The one-dimensional exponential model of Be

Four electrons on a continuous line repel by w(r) = exp(−r/2), in atomic units. A nucleus of charge 4 attracts each with v(x) = −4 exp(−|x|/2). E is the lowest singlet, and E′ the lowest triplet.

Bounds, including those on v and orbital energies, are rounded outwards (lower ones down, upper ones up). Gaps come from the printed numbers.

Cutting the line at ±20 with Neumann conditions can only lower E, and v ≥ −0.001 outside. With one, two, three or four electrons out there, their repulsion dropped and the rest bounded as below, the energy is at least −5.657 − 0.001 = −5.658, −5.005 − 2 × 0.001 = −5.007, −2.861 − 3 × 0.001 = −2.864 or −4 × 0.001 = −0.004. So a lower bound for |x| < 20 holds on the whole line, up to −5.658.

At the nucleus, v(0) = −4. Inside the cuts, orbitals 1 to 6 have energies of at least −2.861, −1.620, −0.999, −0.550, −0.277, −0.100. Dropping w gives E ≥ −2 × 2.861 − 2 × 1.620 = −8.962.

A preliminary trial state gives E ≤ −5.89. Bazley's inequality w ≥ P[P(w + c)⁻¹P]⁻¹P − c holds for any projection P and shift c > 0. If P keeps the orbital products with energy under the cutoff −5.89 + 6c, all others stay at or above −5.89, and a finite matrix gives the bound. Projected singly, the pairs in the orbitals (1,1,2,2), even or odd under exchange, would trade means for harmonic means:
pair | number | ⟨w⟩ | 1/⟨1/(w + 0.02)⟩ − 0.02
(1,1) even | 1 | 0.730 | 0.679
(1,2) odd | 3 | 0.562 − 0.084 ≈ 0.478 | 0.423
(1,2) even | 1 | 0.562 + 0.084 ≈ 0.646 | 0.566
(2,2) even | 1 | 0.526 | 0.387
First order is about −8.962 + 0.730 + 3 × 0.478 + 0.646 + 0.526 ≈ −5.626. The cutoff −5.77 keeps 87 singlets and gives −5.941. The best trial state's main configurations in the first eight orbitals have these uncertified weights.
orbitals | energy | in that matrix's lowest state | in the best trial state
(1,1,2,2) | −2 × 2.861 − 2 × 1.620 = −8.962 | 0.6602 | 0.6502
(1,1,2,4) | −2 × 2.861 − 1.620 − 0.550 = −7.892 | 0.2612 | 0.2661
(1,1,3,3) | −2 × 2.861 − 2 × 0.999 = −7.720 | 0.0451 | 0.0452
(1,2,2,3) | −2.861 − 2 × 1.620 − 0.999 = −7.100 | 0.0128 | 0.0154
(1,1,4,4) | −2 × 2.861 − 2 × 0.550 = −6.822 | 0.0094 | 0.0110
(1,1,3,5) | −2 × 2.861 − 0.999 − 0.277 = −6.998 | 0.0046 | 0.0047
(1,1,2,6) | −2 × 2.861 − 1.620 − 0.100 = −7.442 | 0.0044 | 0.0034
all others | – | 0.0023 | 0.0040

Rayleigh–Ritz with walls at ±20 gives upper bounds, and gaps are relative to w's effect, 3.07.
c | cutoff | Neumann states | lower | upper | gap | time
0.02 | −5.77 | 87 | −5.941 | −5.893 | 1.6% | 0.14 s
0.15 | −4.99 | 236 | −5.919 | −5.895 | 0.78% | 0.25 s
0.3 | −4.09 | 572 | −5.909 | −5.896 | 0.42% | 0.45 s
So −5.909 ≤ E ≤ −5.896. Removing electrons in turn (the least spin is lowest, by Lieb–Mattis) leaves Be⁺ in [−5.6570, −5.6524], costing 0.2390 to 0.2566, then Be²⁺ in [−5.00401, −5.00362], costing 0.64839 to 0.65338, then Be³⁺ in [−2.86088, −2.86081], costing 2.14274 to 2.14320.

The same method encloses the other state.
state | bound without w (inside the cuts) | main orbitals and weight | lower | upper | minus E
lowest triplet | −8.341 | (1,1,2,3), 56% | −5.767 | −5.754 | [0.129, 0.155]

Heavier nuclei give:
nuclear charge | E | E′ − E
5 | [−8.430, −8.414] | [0.286, 0.317]
6 | [−11.0870, −11.0775] | [0.4450, 0.4633]
8 | [−16.6752, −16.6705] | [0.7316, 0.7434]